Lower bounds from spin-reflection positivity for a 10-site piece of the triangular lattice in the attractive Hubbard model

The sites, with one orbital each, lie on a triangular grid:

   1   2   3
 4   5   6   7   8
           9  10

The 17 nearest-neighbour bonds are 1–2–3, 4–5–6–7–8, 9–10, 1–4, 1–5, 2–5, 2–6, 3–6, 3–7, 6–9, 7–9, 7–10 and 8–10. The Hamiltonian is H = −t Σ hᵢⱼ + Σ εᵢnᵢ + U Σ nᵢ↑nᵢ↓, where hᵢⱼ = Σσ (c†ᵢσ cⱼσ + h.c.) hops along a bond. Here t = 1 and U = −8, so energies are in units of t. The site energy εᵢ is −2 on site 7, and 0 elsewhere.

E(N) is the lowest energy of this finite lattice model with N electrons. We certify E(8) and its even neighbours.

Bounds are rounded outwards (lower ones down, upper ones up), unless marked ≈. Differences and percentages come from the printed numbers, and errors marked < are rounded up.

Every multiplet of 8 electrons has a state with four of each spin. Its amplitudes form a 210×210 matrix W, indexed by the up and down occupations a and b. H acts as L(W) = TW + WT + D∘W, where T is the one-body operator for four spinless fermions, ∘ multiplies entries and D(a, b) = −8a·b. So D is minus a Gram matrix.

Replacing a Hermitian W by |W| can't raise that term and changes no other, so some lowest state has W₀ ⪰ 0 (Lieb). If W ≻ 0 and L(W) ⪰ eW, then E(8) tr(W₀W) = tr(W₀L(W)) ≥ e tr(W₀W). This matrix form of Barta's bound needs only 210×210 factorizations for 44,100 amplitudes. The one-electron levels are −4.283, −2.839, −1.180, −0.285, 0, 0.609, 0.833, 1.332, 1.812 and 2. W = 1 has L(W) = 2T − 32, so the lowest four give e ≈ 2×(−8.587) − 32 = −49.174. The best determinant found gives −38.98496 and a converged Lanczos vector −40.07932. Errors below are measured from the latter, as shares of the correlation energy between the two, 1.09436.

The matrix exp(−βT) is a number-projected BCS state, and multiplying its entries by exp(−gD), a Gutzwiller factor, keeps it positive. With tr W² = 1 and δ = 10⁻⁷ added to the diagonal, the largest e and the Rayleigh quotient bracket E(8) (a dash is below −100):

β | g = 0 | g = 0.05 | g = 0.1 | g = 0.2 | g = 0.3
0.1 | [−44.5, −36.9] | [−45.8, −36.1] | [−46.8, −35.4] | [−48.1, −34.7] | [−48.7, −34.3]
0.2 | [−41.8, −38.5] | [−43.4, −37.8] | [−44.8, −37.0] | [−47.0, −35.7] | [−48.2, −35.0]
0.3 | [−54, −38.7] | [−41.7, −38.8] | [−43.3, −38.1] | [−46.0, −36.5] | [−47.7, −35.5]
0.5 | [–, −37.5] | [−47.0, −39.21] | [−41.5, −39.27] | [−44.6, −37.7] | [−46.9, −36.4]
1 | [–, −34.4] | [−66, −37.9] | [−45.1, −39.39] | [−43.4, −38.7] | [−45.8, −37.1]
2 | [–, −32.2] | [−80, −36.2] | [−54, −38.5] | [−46.5, −38.8] | [−46.6, −37.3]

The best lower bound here, at β = 0.5 and g = 0.1, errs by 130%, and the best upper bound, at β = 1 and g = 0.1, by 63%. Lanczos vectors grown from W = 1 needn't be positive, so δ is tuned for their lower bounds.

steps | least eigenvalue of W | δ | E(8) ≥ | error | E(8) ≤ | error
4 | −0.008 | 0.03 | −42.05 | 180% | −39.343 | 67%
8 | −0.003 | 0.03 | −42.26 | 199% | −39.910 | 15%
12 | −0.007 | 0.01 | −42.21 | 195% | −40.021 | 5.3%
16 | −0.002 | 0.03 | −44.22 | 378% | −40.064 | 1.4%
24 | −5×10⁻⁴ | 0.001 | −41.08 | 91% | −40.07877 | 0.050%
32 | 6×10⁻⁵ | 3×10⁻⁴ | −40.23 | 14% | −40.07928 | 0.0037%
48 | 2×10⁻⁵ | 3×10⁻⁵ | −40.096 | 1.5% | −40.07932 | <0.0010%

After 140 Lanczos steps, W's eigenvalues begin 0.551, 0.324, 0.316, 0.255 and 0.235. With δ = 10⁻⁹ it proves −40.07933 ≤ E(8) ≤ −40.07932, in 0.4 s. Other sectors go the same way.

N | size of W | free electrons | E(N) ≥ | E(N) ≤ | E(N) − E(N − 2)
2 | 10 | −8.566 | −13.2516 | −13.2515 | –
4 | 45 | −14.244 | −23.2439 | −23.2438 | [−9.9924, −9.9922]
6 | 120 | −16.604 | −31.8115 | −31.8114 | [−8.5677, −8.5675]
8 | 210 | −17.174 | −40.0794 | −40.0793 | [−8.2680, −8.2678]
10 | 252 | −17.174 | −47.9966 | −47.9965 | [−7.9173, −7.9171]
12 | 210 | −15.956 | −55.6949 | −55.6947 | [−7.6984, −7.6981]

So at N = 8 the next pair costs 0.3505 to 0.3509 more than the last, against 0.570 for free electrons.